The spinless Salpeter equation for a particle of mass 1 in a Woods–Saxon well

In the continuum in three dimensions (ħ = c = 1), H = √(p² + 1) + V(r), with V = −0.8/(1 + e^(r − 6)). Bound the lowest level E for ℓ = 0, 1 and 2. Gaps are relative to the binding energy below 1.

Bounds are rounded outwards (lower ones down, upper ones up). Gaps and other percentages come from the printed numbers.

Two local substitutes for the root give lower bounds. One is Herbst's inequality, which in the sector ℓ is |p| ≥ C/r with C = 2Γ(ℓ/2 + 1)²/Γ(ℓ/2 + ½)². It's applied after √(p² + 1) ≥ s|p| + √(1 − s²) for any s in [0, 1]. The other uses that the square root is operator monotone: for any φ(r), 1 + p² ≥ M = 1 + φ′ + (2ℓ + 2)φ/r − φ², so H ≥ V + √M if M ≥ 0. From above, the root lies below each tangent (1 + p² + μ²)/(2μ), which gives a Schrödinger operator, and Ritz's method can take it exactly in momentum space. All bounds are proved in interval arithmetic. Brackets show the gap to the best bound on the other side.

For ℓ = 0, where the binding energy is about 0.634 (uncertified):
- With C = 2/π and s = 0.25, V + 0.25C/r ≥ −0.713, with its minimum at r ≈ 2.6, and the mass adds about 0.9682, so E ≥ 0.255 (17%).
- φ = 13r/(100 + r²) gives M = 1 + 39/(100 + r²) − 195r²/(100 + r²)² and E ≥ 0.336 (4.7%), tightest at r ≈ 3.3.
- φ = 26r/(100 + r²) − 3.75r/(25 + r²) gives M = 1 − 11.25/(25 + r²) + 78/(100 + r²) − 6.5625r²/(25 + r²)² + 195r²/((100 + r²)(25 + r²)) − 728r²/(100 + r²)² and E ≥ 0.355 (1.7%), tightest at r ≈ 0 and 3.7.
- The best φ solves a Klein–Gordon problem: a validated node count shows 1 + p² ≥ max(0.36522 − V, 0)², so E ≥ 0.36522 (0.074%).
- The nonrelativistic tangent μ = 1 adds 1 to the level of p²/2 + V, at most −0.626316, so E ≤ 0.37369 (1.3%).
- The tangent μ = 1.11 adds about 1.0054505 to the level of p²/2.22 + V, at most −0.6371203, so E ≤ 0.36834 (0.49%).
- The radial function e^(−0.52r) has ⟨V⟩ ≈ −0.717916 and ⟨p²⟩ = 0.2704, so Jensen's inequality would put its kinetic term below 1.127121. Its momentum density, ∝ p²/(p² + 0.2704)⁴, gives about 1.116640, so E ≤ 0.39873 (5.3%).
- Polynomials of 4, 6 and 8 terms times e^(−2r) give E ≤ 0.40338, 0.36615 and 0.36569 (1.3 s).
So 0.36522 ≤ E ≤ 0.36569, a gap of 0.074%.

For ℓ = 1, where the binding energy is about 0.507 (uncertified):
- With C = π/2 and s = 0.42, V + 0.42C/r ≥ −0.5509, with its minimum at r ≈ 3.5, and the mass adds about 0.9075, so E ≥ 0.356 (27%).
- φ = 17r/(100 + r²) gives M = 1 + 85/(100 + r²) − 323r²/(100 + r²)² and E ≥ 0.456 (7.3%), tightest at r ≈ 4.0.
- φ = 26r/(100 + r²) − 3.3r/(25 + r²) gives M = 1 − 16.5/(25 + r²) + 130/(100 + r²) − 4.29r²/(25 + r²)² + 171.6r²/((100 + r²)(25 + r²)) − 728r²/(100 + r²)² and E ≥ 0.473 (4.0%), tightest at r ≈ 3.8.
- The best φ gives E ≥ 0.49234 (0.15%).
- The nonrelativistic tangent μ = 1 adds 1 to the level of p²/2 + V, at most −0.485412, so E ≤ 0.51459 (4.4%).
- The tangent μ = 1.19 adds about 1.015168 to the level of p²/2.38 + V, at most −0.517518, so E ≤ 0.49765 (1.0%).
- The radial function r e^(−0.68r) has ⟨V⟩ ≈ −0.670218 and ⟨p²⟩ = 0.4624, so Jensen's inequality would put its kinetic term below 1.209298. Its momentum density, ∝ p⁴/(p² + 0.4624)⁶, gives about 1.196356, so E ≤ 0.52614 (6.7%).
- Polynomials of 4, 6 and 8 terms times r e^(−1.5r) give E ≤ 0.49382, 0.49320 and 0.49308 (1.7 s).
So 0.49234 ≤ E ≤ 0.49308, a gap of 0.15%. The last Ritz step gained 16% of that.

For ℓ = 2, where the binding energy is about 0.373 (uncertified):
- With C = 8/π and s = 0.54, V + 0.54C/r ≥ −0.3609, with its minimum at r ≈ 4.0, and the mass adds about 0.8417, so E ≥ 0.480 (40%).
- φ = 0.8r/√(4 + r²) gives M = 1 + 5.6/√(4 + r²) − 0.64r²/(4 + r²) − 0.8r²/(4 + r²)^(3/2) and E ≥ 0.554 (20%), tightest at r ≈ 4.3.
- φ = 0.5r/√(4 + r²) + 0.06r e^(−0.05r) gives M = 1 + 0.42e^(−0.05r) − 0.003r e^(−0.05r) − 0.0036r²e^(−0.1r) + 3.5/√(4 + r²) − 0.06r²e^(−0.05r)/√(4 + r²) − 0.25r²/(4 + r²) − 0.5r²/(4 + r²)^(3/2) and E ≥ 0.564 (17%), tightest at r ≈ 4.1.
- The best φ gives E ≥ 0.62659 (0.24%).
- The nonrelativistic tangent μ = 1 adds 1 to the level of p²/2 + V, at most −0.331011, so E ≤ 0.66899 (11%).
- The tangent μ = 1.28 adds 1.030625 to the level of p²/2.56 + V, at most −0.396733, so E ≤ 0.63390 (2.0%).
- The radial function r² e^(−0.82r) has ⟨V⟩ ≈ −0.621100 and ⟨p²⟩ = 0.6724, so Jensen's inequality would put its kinetic term below 1.293214. Its momentum density, ∝ p⁶/(p² + 0.6724)⁸, gives about 1.278021, so E ≤ 0.65693 (8.1%).
- Polynomials of 4, 6 and 8 terms times r² e^(−1.5r) give E ≤ 0.62910, 0.62774 and 0.62748 (1.3 s).
So 0.62659 ≤ E ≤ 0.62748, a gap of 0.24%. The last Ritz step gained 29% of that.

The step from ℓ = 0 to ℓ = 1 is therefore between 0.1266 and 0.1279.